Where the heavier nuclei go in HeH₄⁵⁺ as a piece of the face-centred cubic lattice

Sites 1–5 are fixed at (0,0,1), (0,1,0), (0,1,2), (1,1,1) and (2,2,1), in units of 1.8/√2. Arrangement I has He on 1; II has He on 2; III has He on 4; IV has He on 5. The other sites hold protons. An electron in ℝ³ has H = −½Δ − Σ Zᵢ/rᵢ in atomic units, Zᵢ being the 5 charges and rᵢ its distances to them. How do I, II, III and IV rank by the ground energy E, and by E + U with the nuclear repulsion U?

Bounds are rounded outwards (lower ones down, upper ones up). Differences and the percentage come from the printed bounds.

First, each one's point group, its repulsion, and the upper bound from an atomic orbital exp(−Zᵢrᵢ) on the best site:
I (Cs): U = 9/1.8 + 1/√6.48 + 2/√9.72 + 2/3.6 is in [6.58989, 6.58990]. Site 1 feels the potential 3/1.8 + 1/3.6 ≈ 1.94, and gives E ≤ −3.93.
II (C₁): U = 8/1.8 + 2/√6.48 + 3/√9.72 + 1/3.6 is in [6.47014, 6.47015]. Site 2 feels the potential 2/1.8 + 1/2.55 + 1/3.12 ≈ 1.82, and gives E ≤ −3.82.
III (Cs): U = 10/1.8 + 1/√6.48 + 2/√9.72 + 1/3.6 is in [6.86767, 6.86768]. Site 4 feels the potential 4/1.8 ≈ 2.22, and gives E ≤ −4.21.
IV (Cs): U = 7/1.8 + 1/√6.48 + 4/√9.72 + 2/3.6 is in [6.12028, 6.12029]. Site 5 feels the potential 1/1.8 + 2/3.12 + 1/3.6 ≈ 1.47, and gives E ≤ −3.47.

By Lieb's monotonicity theorem, E can't fall if none of the 10 distances shrinks. No matching of equal nuclei does that for any two of I, II, III and IV.

Write E = −k²/2. Relative to −½Δ + k²/2, each k/rᵢ has the eigenvalue 1/n on the nth shell of Sturmians (hydrogen orbitals with exponent k) about its site. Raising these to 1/(N+1) past shell N can only strengthen the attraction, and dropping them only weaken it, so finite matrices enclose E (Birman–Schwinger). The table has these enclosures, and how many of the 6 pairs they order.
N | I | II | III | IV | by E | by E+U | time
2 | [−5.58, −2.72] | [−5.57, −2.62] | [−5.59, −2.79] | [−5.57, −2.33] | 0 | 0 | 70 ms
4 | [−4.35, −3.65] | [−4.25, −3.53] | [−4.45, −3.93] | [−4.07, −3.18] | 0 | 0 | 0.1 s
6 | [−4.14, −3.88] | [−4.03, −3.79] | [−4.32, −4.16] | [−3.73, −3.40] | 5 | 0 | 0.3 s
9 | [−4.071, −3.987] | [−3.960, −3.879] | [−4.277, −4.221] | [−3.62, −3.50] | 6 | 0 | 2.4 s

N = 9 leaves open I/II, I/III, I/IV, II/III, II/IV, III/IV in E + U. The ground state is invariant under its point group, and the same shells give a floor ρ under the second invariant level. So an invariant Gaussian trial function with variance σ² has Temple's E ≥ ⟨H⟩ − σ²/(ρ − ⟨H⟩).
I: 359 functions (19 s) give E ≤ ⟨H⟩ ≤ −4.038249 and σ² ≤ 0.000115; with ρ = −3.03, E(I) ≥ −4.038249 − 0.000115/1.008249 ≥ −4.03837.
II: 565 functions (22 s) give E ≤ ⟨H⟩ ≤ −3.927471 and σ² ≤ 0.000101; with ρ = −3.08, E(II) ≥ −3.927471 − 0.000101/0.847471 ≥ −3.92760.
III: 359 functions (13 s) give E ≤ ⟨H⟩ ≤ −4.254681 and σ² ≤ 0.000145; with ρ = −2.96, E(III) ≥ −4.254681 − 0.000145/1.294681 ≥ −4.25480.
IV: 359 functions (13 s) give E ≤ ⟨H⟩ ≤ −3.568617 and σ² ≤ 0.000110; with ρ = −3.15, E(IV) ≥ −3.568617 − 0.000110/0.418617 ≥ −3.56888.

With the best bounds above, the differences in E are I − III in [0.21631, 0.21656], II − I in [0.11064, 0.11090] and IV − II in [0.35859, 0.35899]. So III < I < II < IV. The widest enclosure is 0.038% of the least difference between III and IV, 0.685801. The differences in E + U are IV − II in [0.00872, 0.00914], I − IV in [−0.00016, 0.00026] and III − I in [0.06121, 0.06148]. It leaves IV against I undecided. II beats IV although its nuclei repel more.